Effective mass along ∇z from the ground state's density, in a body-centred tetragonal lattice with space group I4₁

In the infinite continuum, H = −∇² + (∇²√ρ)/√ρ has ground state √ρ, where

ρ = 1 + 0.5 C₁ − 0.3 C₂
C₁ = sin x sin y
C₂ = cos(2x + y) cos z + cos(x − 2y) sin z

The coordinates are the phases of the reciprocal basis vectors, in which ∇² = ∂x² + ∂y² + 1.5∂z². For small k along ∇z the lowest band is φ|k|². Bound φ = m/m*, which is also a mean-field condensate's superfluid fraction at this density.

Bounds are rounded outwards (lower ones down, upper ones up). Percentages come from the printed numbers.

For periodic u, the state √ρ exp(iκ(z + u)) has energy κ²J, where J = ⟨ρ|∇(z + u)|²⟩ is a mean over the cell. The best u is exact to order κ², so φ = min J/1.5. Subdividing the cell proves 0.23 ≤ ρ ≤ 1.77, so φ ≥ 0.23. By Cauchy–Schwarz, any conserved current also gives a lower bound. A uniform one gives φ ≥ 1/⟨1/ρ⟩ ≥ 0.86, and straight streamlines (Leggett) the mean of each line's harmonic mean, φ ≥ 0.94. At fixed z, ρ averages to 1, so no u(z) improves on φ ≤ 1.

Any u has a residual r = ∇·ρ∇(z + u), and correcting it would lower J by exactly ⟨r (−∇·ρ∇)⁻¹ r⟩. Replacing ρ there by its extremes puts the minimum between J − R/0.23 and J − R/1.77, where R = ⟨r (−∇²)⁻¹ r⟩. These seven waves are needed, with −∇²f = tf:

wave | t | mean square
f₁ = cos(2x + y) sin z − cos(x − 2y) cos z | 6.5 | 1/2
f₂ = cos x sin z + cos y cos z | 2.5 | 1/2
f₃ = cos(2x − y) cos z + cos(x + 2y) sin z | 6.5 | 1/2
f₄ = cos 3x sin z + cos 3y cos z | 10.5 | 1/2
f₅ = cos(3x + 2y) sin z + cos(2x − 3y) cos z | 14.5 | 1/2
f₆ = cos(3x − y) cos 2z + cos(x + 3y) cos 2z | 16 | 1/2
f₇ = cos(4x + 2y) sin 2z − cos(2x − 4y) sin 2z | 26 | 1/2

∇z·∇C₁ = 0 and ∇z·∇C₂ = −1.5 f₁. So u = 0 has r = 0.45 f₁ and R = 0.45²×(1/2)/6.5 ≈ 0.015577, giving 0.954 ≤ φ ≤ 0.995. Next vary u in f₁.

−∇·(C₁∇f₁) = −(7/8) f₂ + (11/8) f₃ + (15/8) f₄ − (19/8) f₅
−∇·(C₂∇f₁) = −4 f₆ + (13/4) f₇

With coefficient c₁, J = 1.5 − 0.45 c₁ + 3.25 c₁². Near its minimum, u = 0.069 f₁ has J ≈ 1.48442 and
r = 0.0015 f₁ + 0.0301875 f₂ − 0.0474375 f₃ − 0.0646875 f₄ + 0.0819375 f₅ − 0.0828 f₆ + 0.067275 f₇.
Then R ≈ 0.00109 (its largest parts being 21% from f₅, 20% from f₆ and 18% from f₄), so 0.9864 ≤ φ ≤ 0.9893. The best u has the symmetry of ∇z·∇ρ, and all such waves up to a cutoff give:

symmetrized waves in u | J/1.5 ≤ | φ ≥ | φ ≤ | width/(1 − φ) | time
8 with t ≤ 6.5 | 0.9894 | 0.9870 | 0.9891 | 19% | 1 ms
19 with t ≤ 14 | 0.9893 | 0.9874 | 0.9890 | 14% | 1 ms
43 with t ≤ 22 | 0.98884 | 0.98841 | 0.98878 | 3.3% | 6 ms
105 with t ≤ 38.5 | 0.988720 | 0.988676 | 0.988715 | 0.35% | 3 ms
245 with t ≤ 66.5 | 0.9887068 | 0.9887041 | 0.9887064 | 0.020% | 14 ms
488 with t ≤ 106 | 0.98870588 | 0.98870567 | 0.98870585 | 0.0016% | 33 ms

So 1.01142316 ≤ m*/m ≤ 1.01142335. Second order in ρ − 1 gives 1 − 0.015577/1.5, which is provably too high, by about 8.1% of 1 − φ. Along ∇x, φ lies in [0.9469, 0.9470], so that direction is heavier.

Changing the modulation gives:

ρ | second order | certified φ
1 + 0.25 C₁ − 0.15 C₂ | 0.9974 | [0.9973, 0.9974]
1 − 0.3 C₂ | 0.9896 | [0.9894, 0.9895]
1 + 0.5 C₁ | 1 | 1